Quantum bond vibrations in a C₁₈H₁₄ skeleton with two six-membered rings and one seven-membered ring

In a Su–Schrieffer–Heeger model without Coulomb terms, 18 π electrons in all, each of spin ½, move on 18 carbon atoms, bonded along 1–2–3–4–5–6–7–8–9–10–11–12–2, 3–9, 5–13–14–15–16–17–18–13. The one-electron matrix h has −t on each of the 20 bonds, and each t is the coordinate of its own untruncated oscillator, with the potential (t − 1)²/κ and the quantum ω. In units of an unstrained bond's hopping, κ = 0.4 and ω = 0.1. Enclose the ground energy E, counted from the free oscillators' zero-point energy.

Bounds are rounded outwards (lower ones down, upper ones up), and both terms of a bond's energy are rounded so as to lower it. The tables' gaps come from the printed numbers.

At t = 1, det(x + h) = (x − 1)(x + 1)(x¹⁶ − 19x¹⁴ + 144x¹² − 560x¹⁰ − 2x⁹ + 1198x⁸ + 18x⁷ − 1398x⁶ − 56x⁵ + 816x⁴ + 72x³ − 184x² − 32x + 4). The occupied Hückel levels are −2.393, −2.149, −1.738, −1.535, −1.216, −1.109, −1.000, −0.792, −0.086, which before rounding give −24.034. A Lewis structure that doubles 1–2, 3–4, 5–6, 7–8, 9–10, 11–12, 13–18, 14–15, 16–17, at t = 1.4, gives E ≤ −9·2.4 = −21.6.

At any geometry the electrons' energy is at least −tr|X|, with X = h − μ, and tr|X| ≤ tr(A + XA⁻¹X)/2 for every matrix A > 0. That is quadratic in the t's, so H lies above a set of softened harmonic oscillators. For μ = 0 and a diagonal A, each atom adds −A/2. A bond gains −ct², with c the mean of 1/A on its two atoms, and its ground energy is −c/(1 − κc) + (ω/2)(√(1 − κc) − 1).
A = 1.9, as in McClelland's bound, gives E ≥ −18·0.95 − 20(0.6667 + 0.0056) = −30.546. Better, take A = 1.3 on the one atom with one bond, 1.8 on the twelve atoms with two bonds and 2.2 on the five atoms with three bonds:
one bond of type 1–3: c = 175/286, 1 − κc = 108/143, energy −0.8102 − 0.0066
eight bonds of type 2–2: c = 5/9, 1 − κc = 7/9, energy −0.7143 − 0.006
eight bonds of type 2–3: c = 50/99, 1 − κc = 79/99, energy −0.633 − 0.0054
three bonds of type 3–3: c = 5/11, 1 − κc = 9/11, energy −0.5556 − 0.0048
So E ≥ −(1·1.3 + 12·1.8 + 5·2.2)/2 − 1·0.8168 − 8·0.7203 − 8·0.6384 − 3·0.5604 = −30.3176.

From above, relaxing the bonds to t = 1 + κp, with p the bond order, moves the levels to −2.93, −2.66, −2.18, −1.91, −1.52, −1.39, −1.27, −1.01, −0.14, at an elastic cost of 2.995. From the unrounded levels, that determinant gives E ≤ −27.011, and mixing in states with one phonon and one electron–hole pair gives E ≤ −27.054 (40 ms). The unrounded levels' HOMO–LUMO gap goes from 0.424 to 0.608. The tables give upper minus lower bound relative to the upper bound's gain over Hückel, here 3.020. The choice A = |X|, with μ at the Fermi level, makes the inequality exact at one geometry. At the relaxed one its diagonal is 1.04, 2.01, 1.86, 1.51, 1.89, 1.53, 1.64, 1.52, 1.93, 1.56, 1.68, 1.55, 1.96, 1.63, 1.70, 1.66, 1.70, 1.63. The first two rows are worked above, and each later bound is a separate certificate with a full matrix A.
A | E ≥ | gap
a number | −30.546 | 116%
by number of bonds | −30.3176 | 108%
|X| with every t ≈ 1.24 | −27.316 | 8.7%
|X| at the relaxed geometry | −27.222 | 5.6%
optimized (30 ms) | −27.214 | 5.3%

At the relaxed geometry the comparison potential touches the true one and is convex, so for classical nuclei that geometry is the global minimum (to 10⁻⁶ in energy). The optimized A leaves frequencies of 0.61 to 0.90 times ω. Against the determinant it loses 0.203, 3.0% of that in the potential's minimum and 97.0% in zero-point energy, while the phonon admixture gains 0.043. Uncertified:
bonds | Hückel p | relaxed t | mean t in the lower bound
1–2 | 0.73 | 1.31 | 1.30
2–3 | 0.42 | 1.16 | 1.16
2–12 | 0.50 | 1.18 | 1.19
3–4 | 0.66 | 1.28 | 1.27
3–9 | 0.47 | 1.18 | 1.18
4–5 | 0.55 | 1.21 | 1.21
5–6 | 0.63 | 1.27 | 1.26
5–13 | 0.39 | 1.14 | 1.15
6–7 | 0.60 | 1.22 | 1.23
7–8 | 0.71 | 1.30 | 1.29
8–9 | 0.51 | 1.19 | 1.20
9–10 | 0.62 | 1.26 | 1.26
10–11 | 0.61 | 1.23 | 1.23
11–12 | 0.72 | 1.30 | 1.30
13–14, 13–18 | 0.61 | 1.25 | 1.24
14–15, 17–18 | 0.68 | 1.27 | 1.27
15–16, 16–17 | 0.66 | 1.26 | 1.26

one change | range of relaxed t | E ≥, relaxed A | E ≥, optimized A | E ≤ | gap
ω = 0.03 | as above | −27.075 | −27.074 | −27.024 | 1.7%
ω = 0.3 | as above | −27.643 | −27.588 | −27.128 | 15%
ω = 0.5 | as above | −28.065 | −27.937 | −27.190 | 24%
ω = 1 | as above | −29.117 | −28.740 | −27.312 | 44%
κ = 0.1 | 1.04 to 1.07 | −24.834 | −24.833 | −24.788 | 6.0%
κ = 0.2 | 1.07 to 1.15 | −25.631 | −25.628 | −25.543 | 5.6%
κ = 0.3 | 1.11 to 1.23 | −26.427 | −26.422 | −26.298 | 5.5%
κ = 1.2 | 1.37 to 2.04 | unstable | −33.567 | −33.196 | 4.0%
κ = 1.5 | 1.44 to 2.34 | unstable | −35.983 | −35.560 | 3.7%